Sums of squares for a spin-½ chain with XZX, X and Z terms

Each site n ∈ ℤ has a spin ½, with Pauli matrices Xₙ, Yₙ, Zₙ, and

H = Σₙ [−XₙZₙ₊₁Xₙ₊₂ + Xₙ + Zₙ].

Bound the ground-state energy per site, e, by writing H as a constant plus squares.

Bounds are rounded outwards (lower ones down, upper ones up), but values after ≈ are rounded to the nearest. Gaps come from the printed numbers.

Term by term, e ≥ −3. Anticommuting terms do better: (−X₁Z₂X₃ + X₂)² = 2, which leaves Z₁, so e ≥ −1 − √2 ≥ −2.415.

A square A†A has a nonnegative mean, and a Pauli string's lies in [−1, 1]. Write ≃ for equality once summed over translates.
A = 2 + 3Z₁ − 2iY₁Z₂X₃ has A†A = 17 + 12Z₁ − 12X₁Z₂X₃.
B = 2 + X₁ + Z₂ + X₃ − X₁Z₂X₃ has B†B = 8 + 4X₁ + 4Z₂ + 4X₃ − 4X₁Z₂X₃ ≃ 8 + 8X₁ + 4Z₁ − 4X₁Z₂X₃.
The summand of H is then ≃ (1/24) A†A + (1/8) B†B − 41/24, so e ≥ −41/24 ≈ −1.7083.

A better choice:
C = 8X₃ − 2iX₁Y₂ − 6X₁Z₂ + 4X₁X₃ + 5Z₁X₃ has C†C = 145 + 64X₁ + 80Z₁ + 24X₂ − 48Z₂X₃ − 96X₁Z₂X₃ + 20Y₁Y₂X₃ ≃ 145 + 88X₁ + 80Z₁ − 48Z₁X₂ − 96X₁Z₂X₃ + 20Y₁Y₂X₃.
D = 3X₃ − 2iX₁Y₂ − 4X₁Z₂ − 2Y₁Y₂ + 3iY₁Z₂ has D†D = 42 + 32Z₁ + 28X₂ + 28Z₁X₂ − 24X₁Z₂X₃ − 12Y₁Y₂X₃ ≃ 42 + 28X₁ + 32Z₁ + 28Z₁X₂ − 24X₁Z₂X₃ − 12Y₁Y₂X₃.
The summand of H is then ≃ (7/960) C†C + (1/80) D†D − 1519/960 + (1/120) X₁ + (1/60) Z₁ + (1/240) Y₁Y₂X₃, so e ≥ −1519/960 − 1/120 − 1/60 − 1/240 = −1547/960 ≈ −1.6115.

A better choice:
E = 3Z₂ − 10X₃ + 3iX₁Y₂ + 8X₁Z₂ − 4X₁X₃ − 6Z₁X₃ has E†E = 234 + 128X₁ + 120Z₁ + 48X₂ + 18X₁X₂ − 124Z₂X₃ − 184X₁Z₂X₃ + 36Y₁Y₂X₃ − 36Z₁Z₂X₃ ≃ 234 + 176X₁ + 120Z₁ + 18X₁X₂ − 124Z₁X₂ − 184X₁Z₂X₃ + 36Y₁Y₂X₃ − 36Z₁Z₂X₃.
F = X₂ − iY₂ + 2Z₂ − 6X₃ + 4iX₁Y₂ + 10X₁Z₂ + 3Y₁Y₂ − 7iY₁Z₂ has F†F = 216 + 32X₁ + 164Z₁ + 118X₂ + 2Z₂ − 4X₁X₂ − 8X₁Z₂ − 14Y₁Y₂ + 116Z₁X₂ − 12X₂X₃ − 24Z₂X₃ − 120X₁Z₂X₃ − 36Y₁Y₂X₃ ≃ 216 + 150X₁ + 166Z₁ − 16X₁X₂ − 8X₁Z₂ − 14Y₁Y₂ + 92Z₁X₂ − 120X₁Z₂X₃ − 36Y₁Y₂X₃.
G = 8 + 3iY₂ + 6Z₂ + 2X₃ + Y₁Y₂ − 6X₂Z₃X₄ has G†G = 150 + 36X₂ + 96Z₂ + 32X₃ + 16Y₁Y₂ + 24Z₂X₃ + 4Y₁Y₂X₃ − 96X₂Z₃X₄ + 36Z₂Z₃X₄ ≃ 150 + 68X₁ + 96Z₁ + 16Y₁Y₂ + 24Z₁X₂ − 96X₁Z₂X₃ + 4Y₁Y₂X₃ + 36Z₁Z₂X₃.
J = Z₂ − 3X₃ + 2iY₃ + iX₁Y₂ + 2X₁Z₂ + iX₂Y₃ + Y₂Y₃ − X₁X₃ has J†J = 22 + 10X₁ + 8X₂ + 2Z₂ + 12Z₃ + 2X₁X₂ + 6X₂Z₃ − 2Y₂Y₃ − 10Z₂X₃ + 4X₁Z₃ + 2X₁X₂Z₃ − 14X₁Z₂X₃ ≃ 22 + 18X₁ + 14Z₁ + 2X₁X₂ + 6X₁Z₂ − 2Y₁Y₂ − 10Z₁X₂ + 4X₁Z₃ + 2X₁X₂Z₃ − 14X₁Z₂X₃.
The summand of H is then ≃ 0.00236 E†E + 0.00269 F†F + 0.0024 G†G + 0.0011 J†J − 1.51748 − 0.00186 X₁ + 0.02446 Z₁ − 0.00164 X₁X₂ + 0.01492 X₁Z₂ + 0.00146 Y₁Y₂ − 0.00144 Z₁X₂ − 0.0044 X₁Z₃ − 0.0022 X₁X₂Z₃ + 0.00284 X₁Z₂X₃ + 0.00228 Y₁Y₂X₃ − 0.00144 Z₁Z₂X₃, so e ≥ −1.57642, after subtracting the sizes of the leftover strings.

Matrix-product states of bond dimension χ give e ≤ −1.368 (χ = 2), −1.384 (χ = 4), −1.386 (χ = 8) and −1.387 (χ = 16 to 32). From its unrounded means, the best has ⟨E†E⟩ = 19, ⟨F†F⟩ = 19, ⟨G†G⟩ = 18.3 and ⟨J†J⟩ = 2.6. With their weights these contribute 0.045 + 0.051 + 0.044 + 0.003 = 0.143 to its excess of about 0.189 over −1.57642, and the leftover strings the rest. The best product state found has −1.244, which puts the correlation energy at about 0.143. Gaps to −1.387 below are fractions of that.

A semidefinite program finds the best squares built from all strings, of limited length, in a window of sites, with leftover terms of H bounded by their size:

most factors | most sites spanned | window | strings | e ≥ | gap | time
1 | 1 | 4 | 13 | −2.415 | 719% | 0.01 s
1 | 1 | 12 | 37 | −2.415 | 719% | 0.02 s
2 | 2 | 4 | 40 | −1.516 | 90% | 0.03 s
2 | 2 | 10 | 112 | −1.442 | 38% | 0.3 s
2 | 3 | 6 | 100 | −1.427 | 28% | 0.2 s
3 | 3 | 4 | 112 | −1.50001 | 79% | 0.1 s
3 | 3 | 6 | 208 | −1.423 | 25% | 3 s
2 | 3 | 10 | 184 | −1.413 | 18% | 3 s

So −1.413 ≤ e ≤ −1.387. The lower bound comes from the row (2, 3, 10), by a separate certificate that is not printed. The row (2, 3, 6) falls from −1.427 to −1.431 when the squares may not use Xₙ anywhere, −1.430 without Yₙ, −1.429 without XₙYₙ₊₁, −1.429 without YₙXₙ₊₁, −1.428 without XₙXₙ₊₁, −1.428 without ZₙZₙ₊₁, −1.428 without XₙZₙ₊₁ and −1.428 without ZₙXₙ₊₁. Other strings, which it uses no more than these, were not tested.

uncertified mean | best row's optimum | trial state
XₙZₙ₊₁Xₙ₊₂ | 0.596 | 0.579
Xₙ | −0.230 | −0.244
Zₙ | −0.586 | −0.564
XₙXₙ₊₁ | 0.094 | 0.106
XₙZₙ₊₁ | −0.001 | −0.005
YₙYₙ₊₁ | −0.009 | −0.004
ZₙXₙ₊₁ | −0.001 | −0.005
XₙZₙ₊₂ | 0.228 | 0.221
XₙXₙ₊₁Zₙ₊₂ | −0.073 | −0.068